Ground-state positivity for six Pauli strings on three qubits

Each site has a spin ½ with Pauli matrices X, Y, Z, and a string is a product of these. Without a trial state, bound ⟨O⟩ from below in every ground state, for
  (a) H = −3X₁ − Y₂ − 3X₁Z₂ − X₁Y₃ − 3Z₁Z₂X₃ + 3X₁Y₂Z₃
    O = Z₁Z₂X₃
  (b) H = X₁ − Y₂ + X₁Z₂ + 2X₁Y₃ + Z₁Z₂X₃ − 3X₁Y₂Z₃
    O = X₁Y₂Z₃
  (c) H = X₁ − 4Y₂ + 2X₁Z₂ + 4X₁Y₃ + 4Z₁Z₂X₃ − X₁Y₂Z₃
    O = −X₁Y₃
  (d) H = −X₁ + Y₂ − X₁Z₂ + X₁Y₃ + Z₁Z₂X₃ − X₁Y₂Z₃
    O = −Z₁Z₂X₃

Lower bounds are rounded down. Percentages come from the rounded numbers as printed.

(a) No operator A can lower a ground state's energy E₀, so ⟨A†[H, A]⟩ = ⟨A†(H − E₀)A⟩ ≥ 0. Write Re for the Hermitian part. Squares have nonnegative means in any state. A commutator with H has mean 0 in any eigenstate. Take
  A₁ = 3X₁ + iY₁Z₂X₃
    [H, A₁] = 6Z₁Z₂X₃ + 2Y₁X₂X₃ + 6Z₁X₃ − 18iY₁Z₂X₃ − 6X₁ + 6Z₁X₂Y₃
    Re(A₁†[H, A₁]) = −36 + 6X₁ + 2Y₂ + 6X₁Z₂ + 60Z₁Z₂X₃ − 6X₁Y₂Z₃
  A₂ = 3Z₁Z₂X₃ − 2X₁ + iZ₁X₂X₃ − 3iY₁X₃ − 3iY₁X₂Y₃
    A₂†A₂ = 32 − 6Y₂ − 18X₁Z₂ + 18X₁Y₂Z₃ − 4Y₁X₂X₃ − 12Z₁X₃ − 12Z₁X₂Y₃ − 6X₁Z₃
  i[H, Y₁Z₂X₃]/2 = 3Z₁Z₂X₃ + Y₁X₂X₃ + 3Z₁X₃ − 3X₁ + 3Z₁X₂Y₃, whose mean is 0
Let W = 3Re(A₁†[H, A₁]) + A₂†A₂ + 4(i[H, Y₁Z₂X₃]/2), and compare it with O term by term:
operator | coefficient in W | in 192·O
Z₁Z₂X₃ | 3·60 + 4·3 = 192 | 192
X₁ | 3·6 + 4·(−3) = 6 | 0
Y₂ | 3·2 − 6 = 0 | 0
X₁Z₂ | 3·6 − 18 = 0 | 0
X₁Y₂Z₃ | 3·(−6) + 18 = 0 | 0
Y₁X₂X₃ | −4 + 4 = 0 | 0
Z₁X₃ | −12 + 4·3 = 0 | 0
Z₁X₂Y₃ | −12 + 4·3 = 0 | 0
X₁Z₃ | −6 | 0
1 | 3·(−36) + 32 = −76 | 0
So 192·O = W + 76 − 6X₁ + 6X₁Z₃. As ⟨W⟩ ≥ 0 and no string's mean exceeds 1 in size, ⟨O⟩ ≥ (76 − 6 − 6)/192 = 1/3 ≥ 0.3333.

Numerically (uncertified) the mean is 0.367, of which the bound proves 91%.

(b) Take
  A₁ = 10X₁Y₃ − 6iY₂X₃ + Z₂Y₃ − Y₁Z₂Z₃
    [H, A₁] = −2iZ₁Z₂Z₃ − 2iX₂Y₃ + 2iY₁X₂Z₃ − 12X₁X₂X₃ − 36X₁Y₃ − 24X₁Y₂Z₃ − 12Z₁X₂ + 60iY₂X₃
    Re(A₁†[H, A₁]) = −720 − 2X₁ + 4Y₂ − 108X₁Z₂ − 144X₁Y₃ − 108Z₁Z₂X₃ + 792X₁Y₂Z₃ + 12Z₁X₂Y₃ + 12Z₂Z₃ + 12Y₁Z₂Y₃ − 24X₁X₂X₃ − 24Z₁X₂ + 2Z₁X₃
  A₂ = 2Y₁ + iZ₁Y₂Z₃ − iZ₁Z₂ + iX₁Z₂X₃
    A₂†A₂ = 7 − 4X₁Y₂Z₃ + 4X₁Z₂ + 4Z₁Z₂X₃
  i[H, X₂Z₃]/2 = −Z₂Z₃ − X₁Y₂Z₃ − 2X₁X₂X₃ − 3X₁Z₂, whose mean is 0
  i[H, Y₂X₃]/2 = X₁X₂X₃ + 2X₁Y₂Z₃ + Z₁X₂ + 3X₁Y₃, whose mean is 0
  i[H, Y₁X₂Y₃]/2 = −Z₁X₂Y₃ − Y₁Z₂Y₃ − 2Z₁X₂ − X₁Y₂Z₃ − 3Z₁Z₂X₃, whose mean is 0
Let W = Re(A₁†[H, A₁]) + 36A₂†A₂ + 12(i[H, X₂Z₃]/2) + 48(i[H, Y₂X₃]/2) + 12(i[H, Y₁X₂Y₃]/2):
operator | in W | in 720·O
X₁Y₂Z₃ | 792 + 36·(−4) + 12·(−1) + 48·2 + 12·(−1) = 720 | 720
X₁ | −2 | 0
Y₂ | 4 | 0
X₁Z₂ | −108 + 36·4 + 12·(−3) = 0 | 0
X₁Y₃ | −144 + 48·3 = 0 | 0
Z₁Z₂X₃ | −108 + 36·4 + 12·(−3) = 0 | 0
Z₁X₂Y₃ | 12 + 12·(−1) = 0 | 0
Z₂Z₃ | 12 + 12·(−1) = 0 | 0
Y₁Z₂Y₃ | 12 + 12·(−1) = 0 | 0
X₁X₂X₃ | −24 + 12·(−2) + 48 = 0 | 0
Z₁X₂ | −24 + 48 + 12·(−2) = 0 | 0
Z₁X₃ | 2 | 0
1 | −720 + 36·7 = −468 | 0
So 720·O = W + 468 + 2X₁ − 4Y₂ − 2Z₁X₃. Thus ⟨O⟩ ≥ (468 − 2 − 4 − 2)/720 = 23/36 ≥ 0.6388.

Numerically the mean is 0.748, of which the bound proves 85%.

(c) Take
  A₁ = 8X₃ + 8iX₁Z₃ − iX₁Y₂Y₃
    [H, A₁] = −4X₂Y₃ − 64iX₁Z₃ − 62X₃ + 8Y₁X₂Z₃ − 16iX₁Y₂Y₃
    Re(A₁†[H, A₁]) = −992 − 4X₁Z₂ − 1008X₁Y₃ − 8Z₁Z₂X₃ + 66X₁Y₂Z₃ + 32X₁X₂X₃ + 64Z₁X₂
  i[H, Y₂X₃]/2 = 2X₁X₂X₃ + 4X₁Y₂Z₃ + 4Z₁X₂ + X₁Y₃, whose mean is 0
Let W = Re(A₁†[H, A₁]) − 16(i[H, Y₂X₃]/2):
operator | in W | in 1024·O
X₁Y₃ | −1008 − 16 = −1024 | −1024
X₁Z₂ | −4 | 0
Z₁Z₂X₃ | −8 | 0
X₁Y₂Z₃ | 66 − 16·4 = 2 | 0
X₁X₂X₃ | 32 − 16·2 = 0 | 0
Z₁X₂ | 64 − 16·4 = 0 | 0
1 | −992 | 0
So 1024·O = W + 992 + 4X₁Z₂ + 8Z₁Z₂X₃ − 2X₁Y₂Z₃. Thus ⟨O⟩ ≥ (992 − 4 − 8 − 2)/1024 = 489/512 ≥ 0.9550.

Numerically the mean is 0.982, of which the bound proves 97%.

(d) Take
  A₁ = 7X₁ − 2iY₁Z₂X₃
    [H, A₁] = −4Z₁Z₂X₃ + 4Y₁X₂X₃ − 4Z₁X₃ + 14iY₁Z₂X₃ − 4X₁ + 4Z₁X₂Y₃
    Re(A₁†[H, A₁]) = −56 + 8X₁ − 8Y₂ + 8X₁Z₂ − 106Z₁Z₂X₃ + 8X₁Y₂Z₃
  A₂ = 10 + 5Z₁Z₂X₃ + 4Y₂ − 4X₁Z₂ − 4X₁Y₂Z₃
    A₂² = 173 + 100Z₁Z₂X₃ + 80Y₂ − 80X₁Z₂ − 80X₁Y₂Z₃ − 32X₁Z₃
Let W = 10Re(A₁†[H, A₁]) + A₂²:
operator | in W | in 960·O
Z₁Z₂X₃ | 10·(−106) + 100 = −960 | −960
X₁ | 10·8 = 80 | 0
Y₂ | 10·(−8) + 80 = 0 | 0
X₁Z₂ | 10·8 − 80 = 0 | 0
X₁Y₂Z₃ | 10·8 − 80 = 0 | 0
X₁Z₃ | −32 | 0
1 | 10·(−56) + 173 = −387 | 0
So 960·O = W + 387 − 80X₁ + 32X₁Z₃. Thus ⟨O⟩ ≥ (387 − 80 − 32)/960 = 55/192 ≥ 0.2864.

Numerically the mean is 0.336, of which the bound proves 85%.